Ground state of a quantum tree with seven Dirichlet ends

The wires are AB, BC, CD, CE, DF, EG, EH, BO, DO, EO, FO, FO, HO, HO of length 1. On each, the Hamiltonian is −d²/dx². At an end marked O, ψ = 0. At the vertices A to H, ψ is continuous and its outgoing slopes add up to zero. Bound the lowest level λ₁.

Bounds are rounded outwards (lower ones down, upper ones up), and the tabulated energies are rounded up. Gaps come from the printed bounds.

The total length is 14, and cutting AB or EG would isolate a part from O, so rearrangement onto an interval with one free end gives λ₁ ≥ π²/784 ≥ 0.0125.

The torsion function w solves −w″ = 1. Its vertex values, named after the vertices, obey Σ(own − neighbour's)/ℓ = Σℓ/2, summed over a vertex's wires, of lengths ℓ:

2A − 2B = 1
−2A + 6B − 2C = 3
−2B + 6C − 2D − 2E = 3
−2C + 6D − 2F = 3
−C + 4E − G − H = 2
−2D + 6F = 3
−2E + 2G = 1
−2E + 6H = 3

So (A, B, C, D, E, F, G, H) = (44, 36, 40, 27, 33, 17, 41, 19)/16.

wire | ℓ | w, with x from the first end | maximum | ∫w | ∫w²
AB | 1 | 11/4 − x²/2 | 11/4 at A | 31/12 | 6.696
BC | 1 | 9/4 + 3x/4 − x²/2 | 81/32 at x = 3/4 | 59/24 | 6.050
CD | 1 | 5/2 − 5x/16 − x²/2 | 5/2 at C | 2.177 | 4.796
CE | 1 | 5/2 + x/16 − x²/2 | 2.502 at x = 1/16 | 2.365 | 5.609
DF | 1 | 27/16 − x/8 − x²/2 | 27/16 at D | 35/24 | 2.161
EG | 1 | 33/16 + x − x²/2 | 41/16 at G | 115/48 | 5.762
EH | 1 | 33/16 − 3x/8 − x²/2 | 33/16 at E | 41/24 | 2.984
BO | 1 | 9/4 − 7x/4 − x²/2 | 9/4 at B | 29/24 | 1.883
DO | 1 | 27/16 − 19x/16 − x²/2 | 27/16 at D | 0.927 | 1.098
EO | 1 | 33/16 − 25x/16 − x²/2 | 33/16 at E | 1.115 | 1.598
FO | 1 | 17/16 − 9x/16 − x²/2 | 17/16 at F | 0.615 | 0.473
FO | 1 | 17/16 − 9x/16 − x²/2 | 17/16 at F | 0.615 | 0.473
HO | 1 | 19/16 − 11x/16 − x²/2 | 19/16 at H | 0.677 | 0.577
HO | 1 | 19/16 − 11x/16 − x²/2 | 19/16 at H | 0.677 | 0.577

For a positive function, the least value of −w″/w is a lower bound (Barta), so λ₁ ≥ 1/max w ≥ 0.3636. As a trial state, w gives λ₁ ≤ ∫w/∫w² ≈ 20.98/40.74, at most 0.5150.

Grounding one more vertex (ψ = 0 there) gives a lowest level of at most λ₂. The new torsion function peaks at 2.383 for A, 35/16 for B, 13/8 for C, 40/17 for D, 77/34 for E, 114/43 for F, 2.561 for G and 2.640 for H. With C grounded it has A = 3/2, B = 1, D = 3/4, E = 9/8, F = 3/4, G = 13/8, H = 7/8 and peaks at G, so Barta gives λ₂ ≥ 0.615.

With more digits, the energy of w is 20.9792/40.7378 ≈ 0.51498, and its variance is 14/40.7378 − 0.51498² ≈ 0.07846. Temple's bound is 0.51498 − 0.07846/(0.615 − 0.51498), which leaves nothing. Each further step solves −v″ = w and replaces w by v. The table gives its energy and variance, and Temple's bound both with λ₂ ≥ 0.615 and with λ₂ ≥ 0.912, which an exact count of levels proves.

step | upper | variance | lower, with 0.615 | with 0.912 | smaller gap/upper | time so far
1 | 0.5150 | 0.07846 | no bound | 0.3173 | 38% | <1 ms
2 | 0.4900 | 0.002536 | 0.4697 | 0.4839 | 1.2% | 2 ms
3 | 0.487643 | 0.000316 | 0.48516 | 0.48689 | 0.15% | 3 ms
4 | 0.487248 | 6.0×10⁻⁵ | 0.48677 | 0.48710 | 0.030% | 5 ms